Bounds from concavity in the ionic Hubbard model on the sawtooth chain at n = 3/4

Spin-½ electrons move on an infinite one-dimensional lattice with sites A and B in each cell. Each cell's bonds, with the far end's cell offset in brackets, are of two types:
  α (base): A–A(1)
  β (teeth): A–B, B–A(1)
Coordination numbers are 4 for A, and 2 for B.

  H = −Σ_bonds t T_ij + Σ_sites [U d_i + ε n_i],

with T_ij = Σ_σ (c†_iσ c_jσ + h.c.), n_i = n_i↑ + n_i↓ and d_i = n_i↑ n_i↓. Here t = 1 and U = 2; ε = 3 on A; ε = −3 on B. There are n = 3/4 electrons per site, or 3/2 per cell, and e is the ground-state energy per site. Let x = 3 be the size of ε. What do energy bounds at other values of x prove about w = ⟨∂H/∂x⟩ per site, in any ground state at x = 3?

Bounds on e and w are rounded outwards (lower ones down, upper ones up). Gaps come from the printed numbers.

Here w = 0.5⟨n_i on A⟩ − 0.5⟨n_i on B⟩, averaged over equivalent terms. The ground state at x = 3 is a trial state at any other x, so e(x) ≤ e(3) + (x − 3)w. A lower bound at a larger x therefore limits w from below, and one at a smaller x from above.

Lower bounds come from Anderson's argument. In a symmetry-averaged state equivalent terms have equal means, so one cell of H − μ Σ n_i has the same mean as any cluster operator h with the same total coefficient for each type of term. That mean is at least the lowest level of h over all particle numbers. The coefficients are optimized on the sites A0 B0 A1 B1, and then on A0 B0 A1 B1 A2 B2 A3, there with T_ij and S_i·S_j allowed on further pairs (S_i the spin at i), in 2 s a point. Sites are named by position, so B1 is site B of cell 1. Upper bounds are from matrix-product states of bond dimension up to 56. The gap between the two is given relative to the energy that the upper bound gains over uncorrelated sites, filled at random so as to minimize just the on-site terms.

At x = 3, with sites numbered from 1 as listed, the coefficients on four sites, at μ = −1.26, round to
  h = −T_13 − 0.04 T_12 − 0.98 T_23 − 0.98 T_34 − 0.42 d_1 + 2.42 d_3 + 1.17 d_2 + 0.83 d_4 + 0.49 n_1 + 3.77 n_3 − 1.01 n_2 − 0.73 n_4.
With 0, 1, 2, … electrons the lowest levels are about 0.00, −1.34, −2.39, −2.711, −2.678, −2.37, −2.23, 2.40, 9.04. The proved minimum gives e ≥ [−2.7106 − 1.26 × 1.5]/2 = −2.3003.

At x = 6, the coefficients on four sites, at μ = −4.21, round to
  h = −T_13 − 0.02 T_12 − 0.99 T_23 − 0.99 T_34 − 0.67 d_1 + 2.67 d_3 + 1.18 d_2 + 0.82 d_4 + 0.88 n_1 + 9.33 n_3 − 1.06 n_2 − 0.73 n_4.
The levels are about 0.00, −1.19, −2.03, −2.137, −2.05, −1.31, −1.11, 8.60, 20.84. The proved minimum gives e ≥ [−2.1375 − 4.21 × 1.5]/2 ≥ −4.2263. A separate certificate, not shown, has less rounded coefficients, and its own minimum over all particle numbers gives −4.2261.

The table's other lower bounds, including all those on 7 sites, come from separate certificates that are not shown. Unless stated otherwise, what follows uses the better lower bound in each row.
x | lower bound, 4 sites | lower bound, 7 sites | upper bound | uncorrelated sites | gap
0 | −1.4432 | −1.2791 | – | – | –
0.75 | −1.5027 | −1.3242 | – | – | –
1.5 | −1.6710 | −1.5069 | −1.4851 | −0.6250 | 2.5%
2.25 | −1.9403 | −1.8087 | – | – | –
3 | −2.3003 | −2.2031 | −2.1919 | −1.7500 | 2.5%
4.5 | −3.2038 | −3.1515 | – | – | –
6 | −4.2261 | −4.1941 | −4.1893 | −4.0000 | 2.5%
9 | −6.3865 | −6.3701 | – | – | –
12 | −8.5973 | −8.5867 | – | – | –

The chords from x = 3 are:
  to 0: w ≤ (−2.1919 + 1.2791)/3 ≤ −0.304
  to 0.75: w ≤ (−2.1919 + 1.3242)/2.25 ≤ −0.385
  to 1.5: w ≤ (−2.1919 + 1.5069)/1.5 ≤ −0.456
  to 2.25: w ≤ (−2.1919 + 1.8087)/0.75 ≤ −0.510
  to 4.5: w ≥ (−3.1515 + 2.1919)/1.5 ≥ −0.640
  to 6: w ≥ (−4.1941 + 2.1919)/3 ≥ −0.668
  to 9: w ≥ (−6.3701 + 2.1919)/6 ≥ −0.697
  to 12: w ≥ (−8.5867 + 2.1919)/9 ≥ −0.711
So −0.640 ≤ w ≤ −0.510, from x = 4.5 and 2.25. The trial state has −0.577 (uncertified). With four sites the range is −0.675 to −0.347.

At x = 1.5 the best chords go to 2.25 and 0.75: w ≥ (−1.8087 + 1.4851)/0.75 ≥ −0.432 and w ≤ (−1.4851 + 1.3242)/0.75 ≤ −0.214, against −0.338 in the trial state.
At x = 6 the best chords go to 9 and 4.5: w ≥ (−6.3701 + 4.1893)/3 ≥ −0.727 and w ≤ (−4.1893 + 3.1515)/1.5 ≤ −0.691, against −0.712 in the trial state.
Thus w falls by at least 0.259 from x = 1.5 to 6. Concavity also fills in the table: e(3.75) is at least the average of −2.2031 and −3.1515, so at least −2.6773, and at most −2.1919 + 0.75 × (−0.510) ≤ −2.5744.